A sum of squares for three coupled anharmonic coordinates

(a) A particle in three dimensions has H = −∇² + V with V = 9x⁴ + x²y²/2 + y⁴/2 + y²z²/4 + 4z⁴ (ħ²/2m = 1). E₀ is its lowest energy. Enclose E₀ between a sum of squares and a Gaussian.
(b) As in (a), with V = 9x⁴ + x²y²/2 + y⁴/2 + 2y²z² + 4z⁴.
(c) As in (a), with V = 9x⁴ + x²y²/2 + y⁴/2 + 4y²z² + 4z⁴.

Bounds are rounded outwards (lower ones down, upper ones up). Gaps and percentages come from the rounded numbers as printed.

(a) For any real vector field W, H = ΣAᵢ†Aᵢ + U with Aᵢ = ∂ᵢ + Wᵢ and U = V + div W − |W|². So E₀ ≥ min U.

W = (x, y, z) has div W = 3 and |W|² = x² + y² + z², so
  U = 9x⁴ + x²y²/2 + y⁴/2 + y²z²/4 + 4z⁴ − x² − y² − z² + 3
    = 9(x² − y²/36 − 1/18)² + (71/144)(y² + 18z²/71 − 74/71)² + (1127/284)(z² − 15/161)² + x²y² + 221/92
and E₀ ≥ 221/92 > 2.40.

W = (2x, y, 3z/2) has div W = 9/2 and |W|² = 4x² + y² + 9z²/4, so
  U = 9x⁴ + x²y²/2 + y⁴/2 + y²z²/4 + 4z⁴ − 4x² − y² − 9z²/4 + 9/2
    = 9(x² + y²/36 − 2/9)² + (71/144)(y² + 18z²/71 − 64/71)² + (1127/284)(z² − 25/98)² + 2663/784
and E₀ ≥ 2663/784 > 3.39.

Upper bound. Let ψ² be Gaussian with variances (α, β, δ) and mean 0, so that its kinetic energy is 1/(4α) + 1/(4β) + 1/(4δ). Here ⟨V⟩ = 27α² + αβ/2 + 3β²/2 + βδ/4 + 12δ². With α = 1/6, β = 1/2 and δ = 1/4, E₀ ≤ (3/2 + 1/2 + 1) + (3/4 + 1/24 + 3/8 + 1/32 + 3/4) = 475/96 < 4.95.

So 3.39 ≤ E₀ ≤ 4.95, a gap of 33% of the zero-point energy. Numerically (uncertified) E₀ ≈ 4.794. On the same scale the lower bounds 2.40 and 3.39 miss it by 50% and 29%, and the upper by 3.3%.

(b) W = (x, y, z) has div W = 3 and |W|² = x² + y² + z², so
  U = 9x⁴ + x²y²/2 + y⁴/2 + 2y²z² + 4z⁴ − x² − y² − z² + 3
    = 9(x² + y²/36 − 1/18)² + (71/144)(y² + 144z²/71 − 70/71)² + (140/71)(z² + 69/280)² + 1329/560
and E₀ ≥ 1329/560 > 2.37.

W = (2x, y, 3z/2) has div W = 9/2 and |W|² = 4x² + y² + 9z²/4, so
  U = 9x⁴ + x²y²/2 + y⁴/2 + 2y²z² + 4z⁴ − 4x² − y² − 9z²/4 + 9/2
    = 9(x² + y²/36 − z²/36 − 2/9)² + (71/144)(y² + 145z²/71 − 64/71)² + (275/142)(z² − 31/220)² + x²z²/2 + 1273/352
and E₀ ≥ 1273/352 > 3.61.

Upper bound. Here ⟨V⟩ = 27α² + αβ/2 + 3β²/2 + 2βδ + 12δ². With α = 3/16, β = 3/8 and δ = 3/16, E₀ ≤ (4/3 + 2/3 + 4/3) + (243/256 + 9/256 + 27/128 + 9/64 + 27/64) = 1955/384 < 5.10.

So 3.61 ≤ E₀ ≤ 5.10, a gap of 30% of the zero-point energy. Numerically (uncertified) E₀ ≈ 4.950. On the same scale the lower bounds 2.37 and 3.61 miss it by 52% and 27%, and the upper by 3.0%.

(c) W = (x, y, z) has div W = 3 and |W|² = x² + y² + z², so
  U = 9x⁴ + x²y²/2 + y⁴/2 + 4y²z² + 4z⁴ − x² − y² − z² + 3
    = 9(x² + y²/36 − z²/18 − 1/18)² + (71/144)(y² + 74z²/71 − 70/71)² + (244/71)(z² − 3/488)² + x²z² + 3y²z² + 2433/976
and E₀ ≥ 2433/976 > 2.49.

W = (2x, 6y/5, 2z) has div W = 26/5 and |W|² = 4x² + 36y²/25 + 4z², so
  U = 9x⁴ + x²y²/2 + y⁴/2 + 4y²z² + 4z⁴ − 4x² − 36y²/25 − 4z² + 26/5
    = 9(x² + y²/36 − z²/36 − 2/9)² + (71/144)(y² + 181z²/71 − 2392/1775)² + (56/71)(z² − 321/700)² + x²z²/2 + 3y²z²/2 + 1293/350
and E₀ ≥ 1293/350 > 3.69.

Upper bound. Here ⟨V⟩ = 27α² + αβ/2 + 3β²/2 + 4βδ + 12δ². With α = 1/6, β = 1/3 and δ = 1/6, E₀ ≤ (3/2 + 3/4 + 3/2) + (3/4 + 1/36 + 1/6 + 2/9 + 1/3) = 21/4 = 5.25.

So 3.69 ≤ E₀ ≤ 5.25, a gap of 31% of the zero-point energy. Numerically (uncertified) E₀ ≈ 5.099. On the same scale the lower bounds 2.49 and 3.69 miss it by 51% and 28%, and the upper by 3.0%.